Charge transfer with five strictly correlated electrons on 5 sites of a triangular lattice

A finite lattice model has five electrons, at most two per site. Along two unit vectors at 60°, the sites are A (3,0), B (1,1), C (2,1), D (3,1), E (0,2):

      A
   B C D
  E

The softened Coulomb pair energy 120/√(r² + 1) is rounded to w = 85, 60, 54, 42 at squared distances r² = 1, 3, 4, 7. A pair on one site has w = 120. For 0 ≤ x ≤ 1 the mean occupations are ρ = A 0.9, B 1.2, C 2 − x, D 0.8, E 0.1 + x. A plan is a mixture of configurations (lists of occupied sites) with these means, and V(x) is the least mean repulsion of any plan.

The pair energies are
    A   B   C   D   E
A 120  60  85  85  42
B     120  85  54  85
C         120  85  60
D             120  42
E                 120

Lower bounds. For a potential u on the sites, let c be the least of repulsion minus summed u over the 51 configurations. Averaging over a plan gives V(x) ≥ c + Σ u_i ρ_i(x), a line of slope u_E − u_C. Each u below is optimal at the stated x, and a configuration that attains c is in brackets.
1. At x = 0, u = (74, 103, 159, 62, 0) has c = 870 − 598 = 272 (ABBCC) and Σuρ = 557.8 − 159x, so V ≥ 829.8 − 159x.
2. At x = 1, u = (12, 84, 84, 0, 41) has c = 767 − 305 = 462 (ABBCE) and Σuρ = 283.7 − 43x, so V ≥ 745.7 − 43x.
3. Lines 1 and 2 cross at x ≈ 0.73, where u = (18, 90, 96, 12, 0) has c = 773 − 306 = 467 (ABBCD) and Σuρ = 325.8 − 96x, so V ≥ 792.8 − 96x.
4. Lines 1 and 3 cross at x ≈ 0.59, where u = (68, 90, 146, 62, 0) has c = 773 − 456 = 317 (ABBCD) and Σuρ = 510.8 − 146x, so V ≥ 827.8 − 146x.
5. Lines 2 and 3 cross at x ≈ 0.89, where u = (18, 90, 90, 6, 0) has c = 773 − 294 = 479 (ABBCD) and Σuρ = 309 − 90x, so V ≥ 788 − 90x.
6. Lines 1 and 4 cross at x ≈ 0.15, where u = (68, 97, 153, 62, 0) has c = 773 − 477 = 296 (ABBCD) and Σuρ = 533.2 − 153x, so V ≥ 829.2 − 153x.

Upper bounds. At both ends, and wherever the highest line changes, a plan attains it:
x = 0: 0.7 ABCCD + 0.1 ABBCC + 0.1 ABCCE + 0.1 BBCCD costs 0.7·829 + 0.1·870 + 0.1·767 + 0.1·858 = 829.8.
Lines 1 and 6, x = 0.6/6 = 0.1: 0.6 ABCCD + 0.2 ABCCE + 0.1 ABBCD + 0.1 BBCCD costs 0.6·829 + 0.2·767 + 0.1·773 + 0.1·858 = 813.9.
Lines 6 and 4, x = 1.4/7 = 0.2: 0.5 ABCCD + 0.2 ABBCD + 0.2 ABCCE + 0.1 BCCDE costs 0.5·829 + 0.2·773 + 0.2·767 + 0.1·761 = 798.6.
Lines 4 and 3, x = 35/50 = 0.7: 0.5 ABCDE + 0.2 ABBCD + 0.2 ABCCE + 0.1 BCCDE costs 0.5·683 + 0.2·773 + 0.2·767 + 0.1·761 = 725.6.
Lines 3 and 5, x = 4.8/6 = 0.8: 0.6 ABCDE + 0.2 ABCCE + 0.1 ABBCD + 0.1 BBCDE costs 0.6·683 + 0.2·767 + 0.1·773 + 0.1·755 = 716.
Lines 5 and 2, x = 42.3/47 = 0.9: 0.7 ABCDE + 0.1 ABBCE + 0.1 ABCCE + 0.1 BBCDE costs 0.7·683 + 0.1·767 + 0.1·767 + 0.1·755 = 707.
x = 1: 0.7 ABCDE + 0.1 ABBCE + 0.1 ABCEE + 0.1 BBCDE costs 0.7·683 + 0.1·767 + 0.1·724 + 0.1·755 = 702.7.
Mixing neighbouring plans attains it in between, so V is exact throughout. Its greatest sag below its end-to-end chord is 15.23, and relative to that the largest gap was 57% with 2 lines, 37% with 3, 3.5% with 4 and 2.1% with 5.

At a kink two potentials are optimal, so their difference stops a combination of counts n from fluctuating:
x | slope | in every optimal plan
0.1 | −159 → −153 | n(DE) = 1
0.2 | −153 → −146 | n(BC) = 3
0.7 | −146 → −96 | n(BE) = 2
0.8 | −96 → −90 | n(CD) = 2
0.9 | −90 → −43 | n(E) = 1
For any bias b between −146 and −96, V(x) − bx is least at x = 0.7.